Sobolev-type inequalities for a Coulomb-plus-cubic potential in three dimensions

(a) A particle in three dimensions has H = −∇² + V with V = 2r³ − 1/r (ħ²/2m = 1). E₀ is its lowest energy with angular momentum ℓ = 1. Bound E₀ from below by integrals over the classically allowed region.
(b) As in (a), with V = 2r³ − 2/r.
(c) As in (a), with V = 2r³ − 10/r.

Bounds are rounded outwards (lower ones down, upper ones up), and integrals are rounded up. Gaps and percentages come from the rounded numbers as printed.

(a) Writing ψ = rYf(r), with Y a spherical harmonic, makes f a radial function in 5 dimensions, with ∇²f = f″ + 4f′/r and weight r⁴.

On the line, a well −v binds with energy at most κ², where κ^(2p − 1) = Cₚ∫vᵖ, C₁ = 1/2, C₂ = 3/16 and C₃ = 5/36 (Keller's sharp form of Sobolev's inequality). In the variable ln r, H ≥ μ says that the well r²(μ − V) binds with κ ≤ 3/2. V increases, so for μ = V(R) it is enough that Cₚ∫r^(2p − 1)(μ − V)ᵖ dr over (0, R) is at most (3/2)^(2p − 1).

With r = Rs, μ − V = a(1 − s³) + b(1/s − 1), where a = 2R³ and b = 1/R. Let Iₚ = ∫r^(2p − 1)(μ − V)ᵖ over (0, R).

I₁ = R²(3a/10 + b/2) = 3R⁵/5 + R/2. At R = 1.3, with each term rounded up, that is at most 2.228 + 0.65 = 2.878, within the allowed 3, so E₀ ≥ 2·1.3³ − 1/1.3 = 23561/6500 > 3.624.

I₂ = R⁴(9a²/140 + 5ab/42 + b²/12) = 9R¹⁰/35 + 5R⁶/21 + R²/12. At R = 1.5, with each term rounded up, that is at most 14.83 + 2.72 + 0.19 = 17.74, within the allowed 18, so E₀ ≥ 2·1.5³ − 1/1.5 = 73/12 > 6.083.

I₃ = R⁶(a³/60 + 13a²b/330 + 4ab²/105 + b³/60) = 2R¹⁵/15 + 26R¹¹/165 + 8R⁷/105 + R³/60. At R = 1.46, with each term rounded up, that is at most 38.93 + 10.13 + 1.08 + 0.06 = 50.2, within the allowed 2187/40, so E₀ ≥ 2·1.46³ − 1/1.46 > 5.539.

Upper bound. The mean energy of any trial state is at least E₀. The state f = e^(−a²r²/2) has ⟨rⁿ⁺²⟩/⟨rⁿ⟩ = (n + 5)/(2a²) and ⟨r⟩ = 8/(3√π·a), and kinetic energy 5a²/2. So ⟨H⟩ = 5a²/2 + 16/(√π·a³) − 4a/(3√π), which has a minimum near a = 1.43, and a = 17/12 gives E₀ ≤ 1445/288 + 27648/(4913√π) − 17/(9√π) < 7.127.

So 6.083 ≤ E₀ ≤ 7.127, a gap of 20% of the kinetic energy (5.13). Numerically (uncertified) E₀ ≈ 7.1160. On the same scale the lower bounds 3.624, 6.083 and 5.539 miss it by 68%, 20% and 31%, and the upper by 0.21%.

(b) With r = Rs, μ − V = a(1 − s³) + b(1/s − 1), where a = 2R³ and b = 2/R.

I₁ = R²(3a/10 + b/2) = 3R⁵/5 + R. At R = 1.2, with each term rounded up, that is at most 1.493 + 1.2 = 2.693, within the allowed 3, so E₀ ≥ 2·1.2³ − 2/1.2 = 671/375 > 1.789.

I₂ = R⁴(9a²/140 + 5ab/42 + b²/12) = 9R¹⁰/35 + 10R⁶/21 + R²/3. At R = 1.47, with each term rounded up, that is at most 12.12 + 4.81 + 0.73 = 17.66, within the allowed 18, so E₀ ≥ 2·1.47³ − 2/1.47 > 4.992.

I₃ = R⁶(a³/60 + 13a²b/330 + 4ab²/105 + b³/60) = 2R¹⁵/15 + 52R¹¹/165 + 32R⁷/105 + 2R³/15. At R = 1.44, with each term rounded up, that is at most 31.66 + 17.4 + 3.92 + 0.4 = 53.38, within the allowed 2187/40, so E₀ ≥ 2·1.44³ − 2/1.44 > 4.583.

Upper bound. The state f = e^(−a²r²/2) has ⟨rⁿ⁺²⟩/⟨rⁿ⟩ = (n + 5)/(2a²) and ⟨r⟩ = 8/(3√π·a), and kinetic energy 5a²/2. So ⟨H⟩ = 5a²/2 + 16/(√π·a³) − 8a/(3√π), which has a minimum near a = 1.47, and a = 23/16 gives E₀ ≤ 2645/512 + 65536/(12167√π) − 23/(6√π) < 6.043.

So 4.992 ≤ E₀ ≤ 6.043, a gap of 19% of the kinetic energy (5.39). Numerically (uncertified) E₀ ≈ 6.0277. On the same scale the lower bounds 1.789, 4.992 and 4.583 miss it by 79%, 19% and 27%, and the upper by 0.28%.

(c) With r = Rs, μ − V = a(1 − s³) + b(1/s − 1), where a = 2R³ and b = 10/R.

I₁ = R²(3a/10 + b/2) = 3R⁵/5 + 5R. At R = 0.55, with each term rounded up, that is at most 0.031 + 2.75 = 2.781, within the allowed 3, so E₀ ≥ 2·0.55³ − 10/0.55 > −17.85.

I₂ = R⁴(9a²/140 + 5ab/42 + b²/12) = 9R¹⁰/35 + 50R⁶/21 + 25R²/3. At R = 1.15, with each term rounded up, that is at most 1.05 + 5.51 + 11.03 = 17.59, within the allowed 18, so E₀ ≥ 2·1.15³ − 10/1.15 > −5.66.

I₃ = R⁶(a³/60 + 13a²b/330 + 4ab²/105 + b³/60) = 2R¹⁵/15 + 52R¹¹/33 + 160R⁷/21 + 50R³/3. At R = 1.15, with each term rounded up, that is at most 1.09 + 7.34 + 20.27 + 25.35 = 54.05, within the allowed 2187/40, so E₀ ≥ 2·1.15³ − 10/1.15 > −5.66.

Upper bound. The state f = e^(−ar) has ⟨rⁿ⁺¹⟩/⟨rⁿ⟩ = (n + 5)/(2a), and kinetic energy a². So ⟨H⟩ = a² + 105/(2a³) − 5a, which has a minimum near a = 3.23, and a = 3 gives E₀ ≤ 9 + 35/18 − 15 = −73/18 < −4.05.

A more flexible state does better. Take f = (1 + 2r)φ with φ = e^(−4r), so that f′/φ = −8r − 2. Averaging over the normalized φ², ⟨rⁿ⁺¹⟩/⟨rⁿ⟩ = (n + 5)/8, so ⟨1/r⟩ = 2, ⟨r⟩ = 5/8, ⟨r²⟩ = 15/32, ⟨r³⟩ = 105/256, ⟨r⁴⟩ = 105/256 and ⟨r⁵⟩ = 945/2048. Then
  norm = ⟨4r² + 4r + 1⟩ = 15/8 + 5/2 + 1 = 43/8
  kinetic = ⟨64r² + 32r + 4⟩ = 30 + 20 + 4 = 54
  potential = ⟨8r⁵ + 8r⁴ + 2r³ − 40r − 40 − 10/r⟩ = 945/256 + 105/32 + 105/128 − 25 − 40 − 20 = −19765/256
and E₀ ≤ (54 − 19765/256)/(43/8) = −5941/1376 < −4.31.

So −5.66 ≤ E₀ ≤ −4.31, a gap of 14% of the kinetic energy (9.79). Numerically (uncertified) E₀ ≈ −4.394. On the same scale the lower bounds −17.85, −5.66 and −5.66 miss it by 137%, 13% and 13%, and the upper bounds −4.05 and −4.31 by 3.5% and 0.86%.